Anisotropic two-photon Rabi model with a Kerr term: bounds on ⟨a†²a²⟩

A doublet (σz = ±1, σ₊ = σ₋† = |↑⟩⟨↓|) couples to an untruncated oscillator a. In units of a's quantum,
H = a†a + 0.25σz + 0.5a†²a² + 0.2(a²σ₊ + a†²σ₋) + 0.1(a†²σ₊ + a²σ₋).
Enclose ⟨a†²a²⟩ in the lowest of the states that H connects to |0,↓⟩ (no quanta).

Bounds are rounded outwards (lower ones down, upper ones up), and pivots are rounded down. Widths come from the printed numbers.

a²σ₊ annihilates |0,↓⟩, and a†²σ₊ and a†²σ₋ alternately generate |0,↓⟩, |2,↑⟩, |4,↓⟩, |6,↑⟩, |8,↓⟩, …. In this chain d(n) = ⟨n|H|n⟩ and β(n) = ⟨n−1|H|n⟩², counting sites from 0.
|4j,↓⟩: d(2j) = 4j − 0.25 + 0.5(4j)(4j−1) = 8j² + 2j − 0.25, β(2j) = 0.04(4j)(4j−1).
|4j+2,↑⟩: d(2j+1) = (4j+2) + 0.25 + 0.5(4j+2)(4j+1) = 8j² + 10j + 3.25, β(2j+1) = 0.01(4j+2)(4j+1).
Thus d = −0.25, 3.25, 9.75, 21.25, 35.75, 55.25, 77.75, 105.25, … and β = 0, 0.02, 0.48, 0.3, 2.24, 0.9, 5.28, 1.82, ….

The lowest state is a trial state for H + εa†²a², whose lowest level therefore obeys E(ε) ≤ E(0) + ε⟨a†²a²⟩. So E(0) is needed from above, and E(±ε) from below. The state ψ = (50, −2) has Σψ² = 2504 and Σdψ² = −625 + 13 = −612, and the links subtract 2(100√0.02) ≥ 28.28, so ⟨H⟩ ≤ (−612 − 28.28)/2504 ≤ −0.2557. Its own value of a†²a², (8)/2504 ≈ 0.00319, is no bound.

For ε = 0.05, d(2j) = 8.8j² + 1.8j − 0.25 and d(2j+1) = 8.8j² + 10.6j + 3.35. For any weight q > 0, a link can lower the energy by at most qψ(n)² + (β/q)ψ(n−1)², by a completed square. So H ≥ diag R, with R(n) = d(n) − q(n) − β(n+1)/q(n+1) and q(0) = 0. The weights q(2j) = 1.6(4j) and q(2j+1) = 1.6(4j+2) give
R(2j) = 8.8j² + 1.8j − 0.25 − 1.6(4j) − 0.00625(4j+1) = 8.8j² − 4.625j − 0.25625,
R(2j+1) = 8.8j² + 10.6j + 3.35 − 1.6(4j+2) − 0.025(4j+3) = 8.8j² + 4.1j + 0.075.
Beyond site 3, R(n) ≥ R(4) = 25.69375 ≥ x = −0.2558, so there the pivots of H − x, eliminated inwards by p(n) = d(n) − x − β(n+1)/p(n+1), are at least q(n). From q(4) = 12.8, rounding down:
p(3): 23.0058 − 2.24/12.8 → 22.8308
p(2): 10.6058 − 0.3/22.8308 → 10.5926
p(1): 3.6058 − 0.48/10.5926 → 3.5604
p(0): 0.0058 − 0.02/3.5604 → 0.0001
All are positive, so E(0.05) ≥ −0.2558.

For ε = −0.05, d(2j) = 7.2j² + 2.2j − 0.25 and d(2j+1) = 7.2j² + 9.4j + 3.15. The same q gives R(2j) = 7.2j² − 4.225j − 0.25625 and R(2j+1) = 7.2j² + 2.9j − 0.125. Beyond site 3, R(n) ≥ R(4) = 20.09375 ≥ x = −0.2561, and from q(4) = 12.8:
p(3): 20.0061 − 2.24/12.8 → 19.8311
p(2): 9.4061 − 0.3/19.8311 → 9.3909
p(1): 3.4061 − 0.48/9.3909 → 3.3549
p(0): 0.0061 − 0.02/3.3549 → 0.0001
So E(−0.05) ≥ −0.2561.

Hence ⟨a†²a²⟩ ≥ (−0.2558 + 0.2557)/0.05 = −0.002 (which is trivial) and ⟨a†²a²⟩ ≤ (−0.2557 + 0.2561)/0.05 = 0.008. With more digits in the energies, and ⟨a†²a²⟩ ≈ 0.00344 as the scale:
last site kept | ε | lower | upper | width/⟨a†²a²⟩
1 | ±0.1 | 0.0019 | 0.0049 | 0.87
1 | ±0.01 | −0.010 | 0.016 | 7.6
1 | ±0.001 | −0.13 | 0.13 | 76
3 | ±0.1 | 0.00323 | 0.00367 | 0.13
3 | ±0.01 | 0.003415 | 0.003459 | 0.013
3 | ±0.001 | 0.0034334 | 0.0034396 | 0.0018
5 | ±0.1 | 0.00323 | 0.00367 | 0.13
5 | ±0.01 | 0.003415 | 0.003459 | 0.013
5 | ±0.001 | 0.0034343 | 0.0034387 | 0.0013

The curvature −E″(0) ≈ 0.0043 adds about 0.0043|ε| to the width at small ε, while errors in the energies are divided by |ε|. From the row with last site 5 and ε = ±0.001, 0.0034343 ≤ ⟨a†²a²⟩ ≤ 0.0034387.